Relaxation rate of a facilitated spin chain with a softened constraint

In equilibrium the sites of an infinite chain independently hold 0 or 1, with probabilities 4/5 and 1/5. Site i is redrawn at rate 1 if all of {i + 1, i + 2} are 1, and at rate 1/10 otherwise. Bound the generator's gap Δ.

All bounds are rounded outwards (lower ones down, upper ones up). The percentage width comes from the printed bounds, as does the percentage after “at least”, which is rounded down.

Minus the generator is H = Σhᵢ, where hᵢ = g(1 − average over site i), and the rate g depends on the context, which is written with a dot for that site. Comparison with independent sites gives Δ ≥ 1/10.

On 2 free sites (in parentheses) between fixed ones, the nonzero blocks of H are
(00,01,10,11)00 (and 1 more with this spectrum): [[2,−1,−1,0], [−4,5,0,−1], [−4,0,5,−1], [0,−4,−4,8]]/50, eigenvalues 0, 1/10 (×2), 1/5
(00,01,10,11)10: [[2,−1,−1,0], [−4,14,0,−10], [−4,0,5,−1], [0,−40,−4,44]]/50, characteristic polynomial x(10x − 1)(125x² − 150x + 16), eigenvalues 0, 1/10, (15 − √145)/25, (15 + √145)/25
(00,01,10,11)11: [[11,−10,−1,0], [−40,50,0,−10], [−4,0,14,−10], [0,−40,−40,80]]/50, eigenvalues 0, 1/5, 1, 19/10

On 3 free sites, the slowest blocks of H are
(000,001,010,011,100,101,110,111)00 (and 1 more with this spectrum): [[3,−1,−1,0,−1,0,0,0], [−4,6,0,−1,0,−1,0,0], [−4,0,6,−1,0,0,−1,0], [0,−4,−4,18,0,0,0,−10], [−4,0,0,0,6,−1,−1,0], [0,−4,0,0,−4,9,0,−1], [0,0,−4,0,−4,0,9,−1], [0,0,0,−40,0,−4,−4,48]]/50, characteristic polynomial x(10x − 1)²(5x − 1)²(6250x³ − 9375x² + 2600x − 177), eigenvalues 0, 1/10 (×2), 0.105, 1/5 (×2), 0.232, …
(000,001,010,011,100,101,110,111)10: [[3,−1,−1,0,−1,0,0,0], [−4,15,0,−10,0,−1,0,0], [−4,0,6,−1,0,0,−1,0], [0,−40,−4,54,0,0,0,−10], [−4,0,0,0,6,−1,−1,0], [0,−4,0,0,−4,18,0,−10], [0,0,−4,0,−4,0,9,−1], [0,0,0,−40,0,−40,−4,84]]/50, eigenvalues 0, 1/10, 0.111, (15 − √145)/25, 0.218, …

Upper bounds. A test function Σₓe^(ikx)uₓ gives Δ ≤ f/S, its Dirichlet form over its variance, per site. Below, [w] is 1 where the string w occurs and 0 elsewhere. For u = [010] at k = π, f sums probability × rate × |change|² over one direction of each move that contributes: 0(1→0)0 16/125 × 2/25 × 1; 0(1→0)10 16/625 × 2/25 × 1; 01(1→0)0 16/625 × 2/25 × 1; 01(1→0)10 16/3125 × 2/25 × 4; 01(1→0)11 4/3125 × 4/5 × 1; 11(1→0)10 4/3125 × 2/25 × 1. S is the Fourier sum of the covariances at all distances, and both come from unrounded values. The best few distinct bounds from each length of string, with k the best multiple of π/2 or π/3 for each u:
u | mean | covariance at distance 0, 1, … | k | S | f | Δ ≤
[0] | 4/5 | 4/25 | 0 | 4/25 | 68/3125 | 17/125
[00] | 16/25 | 144/625, 64/625 | 0 | 272/625 | 792/15625 | 99/850
[10] | 4/25 | 84/625, −16/625 | π | 116/625 | 348/15625 | 3/25
[000] | 64/125 | 0.250, 0.147, 0.0655 | 0 | 2112/3125 | 6272/78125 | 98/825
[010] | 16/125 | 0.112, −256/15625, 64/15625 | π | 0.1526 | 0.01710 | 0.113
[0000] | 256/625 | 0.242, 0.160, 0.0944, 0.0419 | 0 | 0.8343 | 0.1044 | 0.126
[00000] | 1024/3125 | 0.220, 0.155, 0.102, 0.0604, … | 0 | 0.909 | 0.121 | 0.134
[000000] | 0.262 | 0.193, 0.141, 0.0991, 0.0655, … | 0 | 0.9162 | 0.1303 | 0.143
Optimizing u on 2, 3, 7, 9 sites (2, 4, 64, 256 parameters, 0.6 s) gives Δ ≤ 0.1164, 0.1087, 0.106956, 0.106955.

Lower bounds. Let εₘ be the least nonzero level of m consecutive terms with the worst fixed boundary. Terms more than 2 apart commute, so their products are ≥ 0, and ‖h‖ ≤ 1. Squaring the block and adding its translates, as Knabe did, then gives Δ ≥ (mεₘ − 2²)/(m − 2), which no length below makes positive. More flexibly, a semidefinite program makes Σᵢⱼhᵢhⱼ/(m − |i − j|) − γΣhᵢ/m + Y⊗1 − 1⊗Y ≥ 0 on the block, where Y acts on the excited states of m − 1 terms, within each class of strings that they connect. Over all translates Y cancels and only distant products are missing, so H² ≥ γH and Δ ≥ γ.
m | largest matrix | εₘ ≥ | that boundary | unknowns in Y | γ | seconds
3 | 8 | 1/10 | …00 | 24 | 0.0382 | 0.03
4 | 16 | 1/10 | …00 | 112 | 0.1056 | 0.05
5 | 32 | 1/10 | …00 | 480 | 0.106878 | 0.1
6 | 64 | 1/10 | …00 | 1984 | 0.106949 | 3
7 | 128 | 0.099999 | …00 | – | not run | 0.05
8 | 256 | 0.099999 | …00 | – | not run | 0.2

What mattered at m = 6. Each version of that inequality is limited by a worst block state (uncertified), whose products at distance 0, 1, … add up to about the best γ, in units of its energy. With Y = 0 it has ≈0, ≈0, ≈0, 92, 2, 6% of its energy on successive terms, whereas Y forces equal shares.
version | % of its energy in the leading contexts | products by distance | γ
Y = 0 | ·00: 50, ·11: 22, ·10: 17, ·01: 11 | 0.2999, −0.0358, −0.2010, ≈0, ≈0, ≈0 | 0.0631
no products beyond distance 2 | ·00: 69, ·10: 15, ·01: 13, ·11: 3 | 0.127, −0.012, −0.012 | 0.1034
full | ·00: 71, ·10: 15, ·01: 12, ·11: 2 | 0.122, −0.010, −0.007, 0.001, 0.0002, ≈0 | 0.106949

So 0.106949 ≤ Δ ≤ 0.106955, a width of 0.0056% of the upper bound. The level ε₈ ≤ 0.100001, with ≈0, ≈0, ≈0, ≈0, ≈0, ≈0, 40, 60% of its energy on successive terms (averaged over its degenerate states), lies at least 6.4% below Δ: the ends put it inside the bulk gap.